The equation of state of the Hubbard model on a two-dimensional net with four-rings, 8-rings and five sites per cell

Spin-½ electrons move on an infinite two-dimensional lattice with sites A, B, C, D and E in each cell. Each cell's bonds, with the far end's cell offset in brackets, are of four types:
  α: A–B, A–E, B–D, D–E
  β: A–C, C–D
  γ: C–C(0,1)
  δ: D–A(1,1)
Coordination numbers are 4 for A, C and D, and 2 for B and E.

  H = −Σ_bonds t T_ij + Σ_sites U d_i,

with T_ij = Σ_σ (c†_iσ c_jσ + h.c.), n_i = n_i↑ + n_i↓ and d_i = n_i↑ n_i↓. Here t = 1 and U = 3. Let e(n) be the ground-state energy per site at n electrons per site. What do bounds on it prove about the chemical potential, the charge gap at n = 4/5 and phase separation?

Bounds are rounded outwards (lower ones down, upper ones up), and the lines' intercepts down. Percentages come from the printed numbers.

Lower bounds come from Anderson's argument. In a symmetry-averaged state equivalent terms have equal means, so one cell of H − μ Σ n_i has the same mean as any cluster operator h with the same total coefficient for each type of term. That mean is at least the lowest level of h over all particle numbers, or the sum of these if several clusters share h. The equivalent sites are A ~ D and B ~ E. The coefficients are optimized on the sites B00 C00 D00 A11 (I) and A00 C00 D00 C01 (II), and then on C00 A01 B01 C01 D01 E01 C02 A12, there with T_ij and S_i·S_j allowed on further pairs (S_i the spin at i), in 4 s a point. Sites are named by position, so B10 is site B of cell (1,0). Upper bounds are from mean-field states or strips in matrix-product states of bond dimension up to 64. The gap between the two is given relative to the energy that the upper bound gains over uncorrelated sites, filled at random so as to minimize just the on-site terms.

At n = 4/5, with sites numbered from 1 as listed, the coefficients on four sites, at μ = −0.01, round to
  h on I = −4 T_13 − 1.18 T_23 − T_34 + 5.81 d_3 + 0.08 d_4 + 6 d_1 + 0.18 d_2 + 0.14 n_3 − 0.06 n_4 + 0.02 n_1 − 0.09 n_2.
  h on II = −0.82(T_12 + T_23)/2 − T_24 + 0.11(d_1 + d_3)/2 + 1.84 d_2 + 0.98 d_4 − 0.06(n_1 + n_3)/2 + 0.13 n_2 − 0.03 n_4.
With 0, 1, 2, … electrons the lowest levels are about 0.00, −4.22, −6.53, −6.596, −6.601, −6.30, −5.77, 1.99, 12.09 on I; 0.00, −1.11, −1.819, −1.842, −1.839, −1.76, −1.57, 0.33, 3.01 on II. The proved minima give e ≥ [−6.6007 − 1.8425 − 0.01 × 4]/5 ≥ −1.697. A separate certificate, not shown, has less rounded coefficients, and its own minima over all particle numbers give −1.696.

The table's other lower bounds, including all those on 8 sites, come from separate certificates that are not shown. Unless stated otherwise, what follows uses the better lower bound in each row. Each certificate holds at every density, as a line of slope μ below e(n).
n | lower bound, 4 sites | lower bound, 8 sites | upper bound | uncorrelated sites | gap | the better bound's line
1/5 | −0.686 | −0.670 | −0.570 | 0 | 18% | −0.034 − 3.181n
2/5 | −1.270 | −1.052 | −0.955 | 0 | 10% | −0.627 − 1.064n
3/5 | −1.592 | −1.177 | −0.988 | 0 | 19% | −1.149 − 0.047n
4/5 | −1.696 | −1.109 | −0.902 | 0 | 23% | −1.572 + 0.578n
1 | −1.550 | −0.956 | −0.775 | 0 | 23% | −2.458 + 1.502n
6/5 | −1.096 | −0.509 | −0.302 | 0.600 | 23% | −3.416 + 2.422n
Exactly, e(0) = 0 and e(2) = 3.

Since e is convex, its slopes on either side of n lie between those of any chords to a lower and a higher density. The best chords give:
  n = 1/5: μ ≥ (−0.670 − 0)/0.2 ≥ −3.35 and μ ≤ (−0.955 + 0.670)/0.2 ≤ −1.42
  n = 2/5: μ ≥ (−1.052 + 0.570)/0.2 ≥ −2.41 and μ ≤ (−0.988 + 1.052)/0.2 ≤ 0.32
  n = 3/5: μ ≥ (−1.177 + 0.955)/0.2 ≥ −1.11 and μ ≤ (−0.775 + 1.177)/0.4 ≤ 1.01
  n = 4/5: μ ≥ (−1.109 + 0.955)/0.4 ≥ −0.39 and μ ≤ (−0.775 + 1.109)/0.2 ≤ 1.67
  n = 1: μ ≥ (−0.956 + 0.988)/0.4 ≥ 0.08 and μ ≤ (−0.302 + 0.956)/0.2 ≤ 3.27
  n = 6/5: μ ≥ (−0.509 + 0.775)/0.2 ≥ 1.33 and μ ≤ (3 + 0.509)/0.8 ≤ 4.39
The charge gap at n = 4/5, the jump of the slope, is at most 1.67 + 0.39 = 2.06. Chords cannot show that it is positive.

If two densities coexist, e is linear between them. That rules out these pairs, and any that enclose them:
  0 and 2/5: mixed with weights 1/2 and 1/2, they have energy at least −0.526, but e(1/5) ≤ −0.570;
  1/5 and 3/5: mixed with weights 1/2 and 1/2, they have energy at least −0.924, but e(2/5) ≤ −0.955;
  3/5 and 6/5: mixed with weights 1/3 and 2/3, they have energy at least −0.732, but e(1) ≤ −0.775;
  1 and 2: mixed with weights 4/5 and 1/5, they have energy at least −0.165, but e(6/5) ≤ −0.302.

At a given μ the density minimizes e − μn. A line a + sn and a trial value Φ of e − μn then require a + (s − μ)n ≤ Φ.
  At μ = −2 the state with n = 1/5 reaches −0.170, so n ≥ (−0.170 + 0.034)/(−3.181 + 2) ≥ 0.11 and n ≤ (−0.170 + 0.627)/(−1.064 + 2) ≤ 0.49.
  At μ = −1 the state with n = 2/5 reaches −0.555, so n ≥ (−0.555 + 0.034)/(−3.181 + 1) ≥ 0.23 and n ≤ (−0.555 + 1.149)/(−0.047 + 1) ≤ 0.63.
  At μ = 0 the state with n = 3/5 reaches −0.988, so n ≥ (−0.988 + 0.627)/(−1.064) ≥ 0.33 and n ≤ (−0.988 + 2.458)/1.502 ≤ 0.98.
  At μ = 1.5 the state with n = 1 reaches −2.275, so n ≥ (−2.275 + 1.572)/(0.578 − 1.5) ≥ 0.76 and n ≤ (−2.275 + 3.416)/(2.422 − 1.5) ≤ 1.24.